Temple's bound for H₅⁴⁺ as a piece of the face-centred cubic lattice

Nuclei 1–5, each of charge 1, are fixed at (0,1,0), (1,0,0), (1,2,0), (2,1,0) and (3,1,1), in units of 4/√2. An electron in ℝ³, at distances r₁, …, r₅ from them, has H = −½Δ − 1/r₁ − … − 1/r₅ in atomic units. We enclose its ground energy E from a trial function's mean ⟨H⟩ and variance σ².

Bounds are rounded outwards (lower ones down, upper ones up), and gaps come from the printed numbers. Each basis's ⟨H⟩ and Eckart's numerator are rounded up, and ρ and Eckart's denominator down.

The point group Cs makes the sites within {2,3} equivalent. The distances, which the sums use unrounded, are
site | to 1 | to 2 | to 3 | to 4 | to 5 | others' charge/distance, summed | ⟨H⟩ in its 1s orbital
1 | 0 | 4 | 4 | 5.66 | 8.94 | 0.789 | −1.29
2 | 4 | 0 | 5.66 | 4 | 6.93 | 0.821 | −1.32
4 | 5.66 | 4 | 4 | 0 | 4 | 0.927 | −1.43
5 | 8.94 | 6.93 | 6.93 | 4 | 0 | 0.650 | −1.15

The ground state has no node, so the group leaves it unchanged, and all trial functions below are invariant too. If ρ is at most the next level of that symmetry, then ⟨(H−E)(H−ρ)⟩ ≥ 0, so E ≥ ⟨H⟩ − σ²/(ρ − ⟨H⟩) once ⟨H⟩ < ρ. Birman–Schwinger with N Sturmian shells on each of the 5 sites and a bounded tail certifies these floors under the first three such levels:
N | lowest | second | third | time
2 | −2.73 | −2.73 | −2.73 | 20 ms
4 | −1.70 | −1.67 | −1.64 | 30 ms
6 | −1.53 | −1.44 | −1.36 | 70 ms
8 | −1.50 | −1.39 | −1.28 | 0.3 s
11 | −1.480 | −1.363 | −1.242 | 2.6 s
So take ρ = −1.37.

As a first trial function u, add up
2e^(−0.8r₁²);
e^(−0.1rᵢ²) + 4e^(−0.8rᵢ²) for i = 2,3;
3e^(−0.1r₄²) + 10e^(−0.8r₄²);
e^(−0.8r₅²).
With T = −½Δ and V = T − H, normalized u has ⟨T⟩ = 0.3378, ⟨V⟩ = 1.7502, ‖Tu‖² = 0.474, 2⟨Tu,Vu⟩ = 1.894 and ⟨V²⟩ = 3.700. So ⟨H⟩ is in [−1.4125, −1.4124] and σ² = ‖Hu‖² − ⟨H⟩² ≈ 0.474 − 1.894 + 3.700 − 1.995, from unrounded integrals, is at most 0.285, which gives E ≥ −1.4125 − 0.285/0.0424 ≥ −8.14.

Now give each site Gaussians with exponents 0.02×2.5ʲ, j = 0–31 for s, 1–10 for p, 1–6 for d and 2–4 for f, and keep their combinations of that symmetry; the interval integrals take 5.9 s. Temple uses the Ritz vector, and Lehmann's bound is Temple's maximized over the basis, which grows in j or in angular momentum, whichever gives the smaller σ². The split is the percentage of σ² within 0.12 of a site, from 0.12 to 1.2, and beyond 1.2 (uncertified).
basis | size | ⟨H⟩ | σ² ≤ | split | Temple | Lehmann | its gap/(−E)
s, j≤3 | 16 | −1.403 | 0.235 | 34/52/14 | −8.53 | −8.14 | 458%
s, j≤6 | 28 | −1.451 | 0.189 | 80/14/6 | −3.79 | −3.41 | 133%
s, j≤10 | 44 | −1.453 | 0.0483 | 73/5/22 | −2.04 | −2.01 | 38%
s, j≤15 | 64 | −1.453 | 0.0165 | 24/12/64 | −1.66 | −1.63 | 12%
sp, j≤15 | 154 | −1.4706 | 0.00555 | 62/4/34 | −1.526 | −1.523 | 3.6%
sp, j≤20 | 174 | −1.4706 | 0.00254 | 16/8/76 | −1.496 | −1.492 | 1.5%
spd, j≤20 | 258 | −1.47222 | 0.000674 | 55/7/38 | −1.4789 | −1.4779 | 0.39%
spd, j≤25 | 278 | −1.47222 | 0.000357 | 15/14/71 | −1.4758 | −1.4749 | 0.18%
spdf, j≤25 | 335 | −1.472334 | 7.23×10⁻⁵ | 52/11/37 | −1.47305 | −1.47293 | 0.040%
spdf, j≤31 | 359 | −1.472334 | 4.02×10⁻⁵ | 14/19/67 | −1.47273 | −1.47261 | 0.019%
In the last row Temple's bound is 4.02×10⁻⁵/0.102 ≈ 0.00039 under ⟨H⟩, and beats the Sturmian floor −1.480.

Raising the top exponent from 4.9 to 191 divides σ² by 3.9 and lifts Temple's bound by 1.8, while the unrounded ⟨H⟩ moves by 0.002.

Leaving out some of the 359 functions moves the two unrounded bounds as follows:
left out | ⟨H⟩ rises by | Lehmann falls by
j>10 | 6.5×10⁻⁶ | 0.28
exponents up to 0.05 | 6.5×10⁻⁶ | 9.6×10⁻⁵
p | 0.0037 | 0.039
d | 0.0012 | 0.011
f | 0.00011 | 0.0019
those on {1} | 0.0029 | 0.0028
those on {2,3} | 0.016 | 0.026
those on {4} | 0.043 | 0.056
those on {5} | 0.00044 | 0.0024

The second level's floor from N = 4, −1.67, is under E itself and can't serve as ρ. With ρ = −1.44 from N = 6, Temple's last gap would be 0.0012 in place of 0.00039. Lehmann's method with two levels under ρ = −1.25 gives E ≥ −1.47246. Its floor for the second level of this symmetry, with the second Ritz value, puts that level in [−1.35116, −1.35091], which is [0.12117, 0.12155] above E. By Eckart's inequality, at most (⟨H⟩ − E)/(ρ − E) ≤ 0.00013/0.102 ≤ 0.0013 of the last Ritz vector's squared norm lies outside the true state. Altogether −1.47246 ≤ E ≤ −1.472334.